Anisotropic two-photon Rabi model with a Stark term: which of two sectors lies lower

A doublet (σz = ±1, σ₊ = σ₋† = |↑⟩⟨↓|) couples to an untruncated oscillator a. In units of a's quantum,
H = a†a + 1.5σz + 0.25σz a†a + 0.1(a²σ₊ + a†²σ₋) + 0.4(a†²σ₊ + a²σ₋).
E₁ is the lowest energy among the states that H connects to |0,↓⟩ (no quanta), and E₂ the same for |0,↑⟩. Enclose E₂ − E₁.

Bounds are rounded outwards (lower ones down, upper ones up), and pivots are rounded down. Gaps come from the printed numbers.

First sector. a²σ₊ annihilates |0,↓⟩, and a†²σ₊ and a†²σ₋ alternately generate |0,↓⟩, |2,↑⟩, |4,↓⟩, |6,↑⟩, |8,↓⟩, …. In this chain d(n) = ⟨n|H|n⟩ and β(n) = ⟨n−1|H|n⟩², counting sites from 0.
|4j,↓⟩: d(2j) = 4j − 1.5 − 0.25(4j) = 3j − 1.5, β(2j) = 0.01(4j)(4j−1).
|4j+2,↑⟩: d(2j+1) = (4j+2) + 1.5 + 0.25(4j+2) = 5j + 4, β(2j+1) = 0.16(4j+2)(4j+1).
Thus d = −1.5, 4, 1.5, 9, 4.5, 14, 7.5, 19, … and β = 0, 0.32, 0.12, 4.8, 0.56, 14.4, 1.32, 29.12, ….

Second sector. a²σ₋ annihilates |0,↑⟩, and a†²σ₋ and a†²σ₊ alternately generate |0,↑⟩, |2,↓⟩, |4,↑⟩, |6,↓⟩, |8,↑⟩, ….
|4j,↑⟩: d(2j) = 4j + 1.5 + 0.25(4j) = 5j + 1.5, β(2j) = 0.16(4j)(4j−1).
|4j+2,↓⟩: d(2j+1) = (4j+2) − 1.5 − 0.25(4j+2) = 3j, β(2j+1) = 0.01(4j+2)(4j+1).
Thus d = 1.5, 0, 6.5, 3, 11.5, 6, 16.5, 9, … and β = 0, 0.02, 1.92, 0.3, 8.96, 0.9, 21.12, 1.82, ….

In the first sector, ψ = (10, −1) has Σψ² = 101 and Σdψ² = −150 + 4 = −146, and the links subtract 2(10√0.32) ≥ 11.31, so ⟨H⟩ ≤ (−146 − 11.31)/101 ≤ −1.557. For any weight q > 0, a link can lower the energy by at most qψ(n)² + (β/q)ψ(n−1)², by a completed square. So H ≥ diag R, with R(n) = d(n) − q(n) − β(n+1)/q(n+1) and q(0) = 0. In the second sector, q(2j) = 4j and q(2j+1) = 0.32(4j+2) give
R(2j) = 5j + 1.5 − 4j − 0.03125(4j+1) = 0.875j + 1.46875,
R(2j+1) = 3j − 0.32(4j+2) − 0.16(4j+3) = 1.08j − 1.12.
Beyond site 3, R(n) ≥ R(5) = 1.04 ≥ x = −0.301, so there the pivots of H − x, eliminated inwards by p(n) = d(n) − x − β(n+1)/p(n+1), are at least q(n). From q(4) = 8, rounding down:
p(3): 3.301 − 8.96/8 → 2.181
p(2): 6.801 − 0.3/2.181 → 6.663
p(1): 0.301 − 1.92/6.663 → 0.012
p(0): 1.801 − 0.02/0.012 → 0.134
All are positive, so E₂ ≥ −0.301 > −1.557 ≥ E₁.

Conversely, for E₂, ψ = (4, −50, 10, −2) has Σψ² = 2620 and Σdψ² = 24 + 650 + 12 = 686, and the links subtract 2(200√0.02 + 500√1.92 + 20√0.3) ≥ 1464.1, so ⟨H⟩ ≤ (686 − 1464.1)/2620 ≤ −0.296. For E₁, q(2j) = 0.5(4j) and q(2j+1) = 4j+2 give
R(2j) = 3j − 1.5 − 0.5(4j) − 0.16(4j+1) = 0.36j − 1.66,
R(2j+1) = 5j + 4 − (4j+2) − 0.02(4j+3) = 0.92j + 1.94.
Beyond site 3, R(n) ≥ R(4) = −0.94 ≥ x = −1.56, and from q(4) = 4:
p(3): 10.56 − 0.56/4 → 10.42
p(2): 3.06 − 4.8/10.42 → 2.599
p(1): 5.56 − 0.12/2.599 → 5.513
p(0): 0.06 − 0.32/5.513 → 0.001
Hence 1.256 ≤ E₂ − E₁ ≤ −0.296 + 1.56 = 1.264.

With more digits, and the two gaps' sum relative to the splitting of about 1.26:
last site kept | E₁ | E₂ | both gaps/splitting | decided | time
1 | [−1.55821, −1.55757] | [−0.50, −0.01] | 0.39 | yes | 7 ms
2 | [−1.55813, −1.55798] | [−0.3001, −0.2937] | 0.0052 | yes | 7 ms
3 | [−1.5580567, −1.5580555] | [−0.2994, −0.2974] | 0.0016 | yes | 6 ms
4 | [−1.55805653, −1.55805628] | [−0.298565, −0.298529] | 2.9e-5 | yes | 7 ms
So 1.259491 ≤ E₂ − E₁ ≤ 1.259528 from the last row, against 1.5 without the coupling. The last row's upper states have ⟨a†a⟩ ≈ 0.0216 and ⟨σz⟩ ≈ −0.979, against ⟨a†a⟩ ≈ 2.08 and ⟨σz⟩ ≈ −0.906 (uncertified).

With the couplings scaled by λ:
λ | E₂ − E₁
0.25 | [1.48, 1.49]
0.5 | [1.43, 1.44]
0.75 | [1.36, 1.37]
1 | [1.25, 1.26]
1.25 | [1.13, 1.14]
1.5 | [0.975, 0.976]